Bounds without integrals for a sech-type well in three-dimensional hyperbolic space

(a) A particle in three-dimensional hyperbolic space of curvature −1 has H = −∇² + V with V = sech²r − 20 sech⁶r (ħ²/2m = 1), where r is the distance from a fixed point. E₀ is its lowest energy. Enclose E₀ between the extremes of local energies.
(b) As in (a), with V = 2 sech²r − 20 sech⁶r.
(c) As in (a), with V = 4 sech²r − 20 sech⁶r.

Bounds are rounded outwards (lower ones down, upper ones up). Gaps and percentages come from the rounded numbers as printed.

(a) The ground state has no node, so work among radial states. Here ∇²ψ = ψ″ + 2ψ′ coth r, with weight sinh²r. Put y = sech²r ∈ (0, 1], so that y′ = −2y tanh r, tanh²r = 1 − y and V = y − 20y³.

The positive function φ = exp(−∫W dr) has the local energy U = Hφ/φ = V + div W − W², where div W = W′ + 2W coth r. Barta's inequality gives E₀ ≥ inf U. If φ has finite energy, its energy is an average of U, so E₀ ≤ sup U too.

With W = (a + by) tanh r, U = 2a − a² + (a² − 2ab + a + 1)y + (2ab − b² + 3b)y² + (b² − 20)y³, and inf U is largest near a = 1.99 and b = 3.78. For W = (2 + 94y/25) tanh r,
  div W = 4 + 2y + 282y²/25 and W² = 4 + 276y/25 − 564y²/625 − 8836y³/625
  U = −201y/25 + 7614y²/625 − 3664y³/625
  U + 43/25 = (1 − y)[(6241/1075)(y − 43/79)² + 1527y²/26875] ≥ 0
so E₀ ≥ −43/25 = −1.72.

The same form can make sup U small instead. For W = (21/8 + 3y) tanh r,
  div W = 21/4 + 21y/8 + 9y² and W² = 441/64 + 567y/64 − 27y²/4 − 9y³
  U = −105/64 − 335y/64 + 63y²/4 − 11y³
  −4/3 − U = 59/192 + 335y/64 − 63y²/4 + 11y³ = (y − 3/4)²(15/64 + 11y) + (33/64)(y − 7/12)² ≥ 0
so E₀ ≤ −4/3 < −1.33. Here W → 21/8 as r → ∞, so φ is normalizable.

So −1.72 ≤ E₀ ≤ −1.33, a gap of 15% of the binding energy (2.61 below the continuum at 1). Numerically (uncertified) E₀ ≈ −1.608. On the same scale the lower bound misses it by 4.3%, and the upper by 11%.

(b) Put y = sech²r ∈ (0, 1], so that y′ = −2y tanh r, tanh²r = 1 − y and V = 2y − 20y³.

With W = (a + by) tanh r, U = 2a − a² + (a² − 2ab + a + 2)y + (2ab − b² + 3b)y² + (b² − 20)y³, and inf U is largest near a = 1.79 and b = 3.86. For W = (9/5 + 58y/15) tanh r,
  div W = 18/5 + 9y/5 + 58y²/5 and W² = 81/25 + 267y/25 + 232y²/225 − 3364y³/225
  U = 9/25 − 172y/25 + 2378y²/225 − 1136y³/225
  U + 43/40 = (y − 1/2)²(1154/225 − 1136y/225) + (88/225)(y − 5/8)² ≥ 0
so E₀ ≥ −43/40 > −1.08.

The same form can make sup U small instead. For W = (7/3 + 10y/3) tanh r,
  div W = 14/3 + 7y/3 + 10y² and W² = 49/9 + 91y/9 − 40y²/9 − 100y³/9
  U = −7/9 − 52y/9 + 130y²/9 − 80y³/9
  −11/16 − U = 13/144 + 52y/9 − 130y²/9 + 80y³/9 = (80/9)y(y − 13/16)² + (13/144)(1 − y) ≥ 0
so E₀ ≤ −11/16 < −0.68. Here W → 7/3 as r → ∞, so φ is normalizable.

So −1.08 ≤ E₀ ≤ −0.68, a gap of 21% of the binding energy (1.94 below the continuum at 1). Numerically (uncertified) E₀ ≈ −0.942. On the same scale the lower bound misses it by 7.1%, and the upper by 14%.

(c) Put y = sech²r ∈ (0, 1], so that y′ = −2y tanh r, tanh²r = 1 − y and V = 4y − 20y³.

With W = (a + by) tanh r, U = 2a − a² + (a² − 2ab + a + 4)y + (2ab − b² + 3b)y² + (b² − 20)y³, and inf U is largest near a = 1.30 and b = 4.11. For W = (7/5 + 4y) tanh r,
  div W = 14/5 + 7y/5 + 12y² and W² = 49/25 + 231y/25 + 24y²/5 − 16y³
  U = 21/25 − 96y/25 + 36y²/5 − 4y³
  U − 1/5 = 16/25 − 96y/25 + 36y²/5 − 4y³ = 4(1 − y)(y − 2/5)² ≥ 0
so E₀ ≥ 1/5 = 0.2.

The same form can make sup U small instead. For W = (17/10 + 18y/5) tanh r,
  div W = 17/5 + 17y/10 + 54y²/5 and W² = 289/100 + 187y/20 + 18y²/25 − 324y³/25
  U = 51/100 − 73y/20 + 252y²/25 − 176y³/25
  51/100 − U = 73y/20 − 252y²/25 + 176y³/25 = (176/25)y(y − 63/88)² + 23y/550 ≥ 0
so E₀ ≤ 51/100 = 0.51. Here W → 17/10 as r → ∞, so φ is normalizable.

So 0.200 ≤ E₀ ≤ 0.510, a gap of 45% of the binding energy (0.683 below the continuum at 1). Numerically (uncertified) E₀ ≈ 0.3172. On the same scale the lower bound misses it by 17%, and the upper by 28%.